Closed-form bounds for a C₂₂H₁₆ hydrocarbon with four hexagons in the Hubbard model

The molecule is C₂₂H₁₆, with the SMILES C=Cc1ccc2c(ccc3c2ccc2cccc(C=C)c23)c1. Its 22 carbons, numbered in that order, have one π orbital each, and the 25 bonds are 1–2–…–20, 3–22, 6–11, 7–22, 10–21, 14–21 and 18–21. The Hamiltonian is H = −t Σ hᵢⱼ + U Σ nᵢ↑nᵢ↓, where hᵢⱼ = Σσ (c†ᵢσ cⱼσ + h.c.) hops along a bond. Here t = 1 and U = 4, so energies are in units of t.

We bracket E₀, the lowest energy of this finite lattice model with 22 π electrons, from the bond graph and its spectrum. Working figures are rounded, while bounds come from interval arithmetic.

Bounds are rounded outwards (lower ones down, upper ones up), and working figures to the nearest. Gaps and percentages come from the printed bounds, and a percentage after “at least” is rounded down.

The graph is bipartite, with the 11 atoms 1, 3, 5, 7, 9, 11, 13, 15, 17, 19 and 21 on one sublattice and 11 on the other, so by Lieb's theorem the ground state has spin 0. Its adjacency matrix A has no zero eigenvalues, and the eigenvalues are ±x, where y = x² solves y¹¹ − 25y¹⁰ + 264y⁹ − … − 64 = 0. So x = 2.52592, 2.25016, 1.87689, 1.64389, 1.41421 (twice), 1.10577, 1, 0.69407, 0.64280 and 0.46235. Dropping the repulsion gives E₀ ≥ −2Σx ≥ −30.061.

At half filling the repulsion equals 2Σ(nᵢ − 1)². Shared equally among each atom's bonds, it leaves 25 dimers, whose lowest states are singlets at w/2 − √(w²/4 + 4), with w the mean of 4/degree over the two ends.

degrees | bonds | w | energy ≥
1 and 2 | 2 | 3 | −1.0000
2 and 2 | 5 | 2 | −1.2361
2 and 3 | 12 | 5/3 | −1.3334
3 and 3 | 6 | 4/3 | −1.4416

These add up to −32.8309, worse than dropping the repulsion. Give each atom all of its repulsion and half of each hop. Its d neighbours act as one orbital with hopping √d/2, so that star's lowest energy is 1 − √(1 + d). With two of degree 1, 12 of degree 2 and eight of degree 3, E₀ ≥ −2×0.4143 − 12×0.7321 − 8×1.0000 = −17.6138.

Langer and Mattis's bound splits H − 22 by spin, into two copies of Tσ + Σsᵢ(nᵢσ − ½), where Tσ is one spin's hopping and sᵢ = 2nᵢ,−σ − 1 = ±1 is conserved. With s the diagonal matrix of those signs, each is at least −½tr√(A² + 1 − (As + sA)). Changing sign on one sublattice reverses only the last term, so by concavity it can be dropped:
E₀ ≥ 22 − tr√(A² + 1) ≈ 22 − 2(2.7167 + 2.4624 + 2.1267 + 1.9242 + 2×1.7320 + 1.4909 + 1.4142 + 1.2173 + 1.1888 + 1.1017) = −16.2138, and the certified bound is E₀ ≥ −16.214.

For upper bounds, let the two spins fill the negative levels of −A with opposite staggered potentials ±Δ. At Δ = 1.5, with ω = √(x² + Δ²), each eigenvalue ±x contributes −x²/ω to the hopping energy and Δ/ω to the total staggered moment.

x | eigenvalues | ω | x²/ω | Δ/ω
2.52592 | 2 | 2.9377 | 2.1719 | 0.5106
2.25016 | 2 | 2.7043 | 1.8723 | 0.5547
1.87689 | 2 | 2.4026 | 1.4662 | 0.6243
1.64389 | 2 | 2.2254 | 1.2143 | 0.6740
1.41421 | 4 | 2.0616 | 0.9701 | 0.7276
1.10577 | 2 | 1.8635 | 0.6561 | 0.8049
1.00000 | 2 | 1.8028 | 0.5547 | 0.8320
0.69407 | 2 | 1.6528 | 0.2915 | 0.9076
0.64280 | 2 | 1.6319 | 0.2532 | 0.9192
0.46235 | 2 | 1.5696 | 0.1362 | 0.9557

The hopping energy is −21.1132, and the moment per atom is m = 0.74893. Each atom's double occupancy is (1 − mᵢ²)/4, and uneven moments only lower the total, so this spin-density wave's repulsion is at most 22(1 − m²) ≈ 9.6603, and E₀ ≤ −11.452. A self-consistent unrestricted determinant reaches −11.512, with |n↑ − n↓| = 0.87 (1, 20), 0.78 (22), 0.77 (2, 4, 8, 13, 15, 17, 19), 0.76 (5, 9, 12, 16), 0.68 (6, 10, 11, 18, 21) and 0.67 (3, 7, 14) on the atoms in brackets.

The free determinant Φ can also be mixed with Σ(nᵢ↑ − ½)(nᵢ↓ − ½)Φ. Φ's bond orders pᵢⱼ = (sign A)ᵢⱼ run from 0.409 on 2–3 to 0.909 on 1–2. Before rounding, they have Σp⁴ = 4.3528 over all pairs and Σp³ = 6.2020 over bonds. By Wick's theorem the new state has norm² v = (22 + 2×4.3528)/16 = 1.9191, and lies (30.0605 + 2×6.2020)/(4v) = 5.5318 above Φ. This two-state mixture has about −8.0605 + 2.7659 − √(2.7659² + 16v), and gives E₀ ≤ −11.487.

A product of singlets puts the six-electron ground state on the hexagons {3, 4, 5, 6, 7, 22} and {10, 11, 12, 13, 14, 21} (at most −3.6687 each) and the two-electron one on 1–2, 8–9, 15–16, 17–18 and 19–20 (2 − √8 = −0.8284 each). The other eight bonds average to zero, so E₀ ≤ −11.479.

With the unrestricted determinant, −16.214 ≤ E₀ ≤ −11.512, a gap of 41% of that state's binding energy from separate atoms. A matrix-product state of bond dimension 200 reaches −14.119, so at least 55% of that gap is on the upper side. Redoing the closed-form constructions at other U, with Δ retuned (to 0, the free determinant, for U ≤ 2), gives:

U | E₀ ≥ | ≤ spin-density wave | ≤ two-state mixture | ≤ product of singlets | gap to the best of these
0.5 | −27.473 | −27.310 | −27.395 | −23.378 | 0.28%
1 | −25.197 | −24.560 | −24.888 | −21.009 | 1.2%
2 | −21.446 | −19.060 | −20.209 | −16.999 | 6.1%
8 | −10.510 | −6.100 | 5.283 | −6.456 | 63%
16 | −5.919 | −3.105 | 38.369 | −3.351 | 77%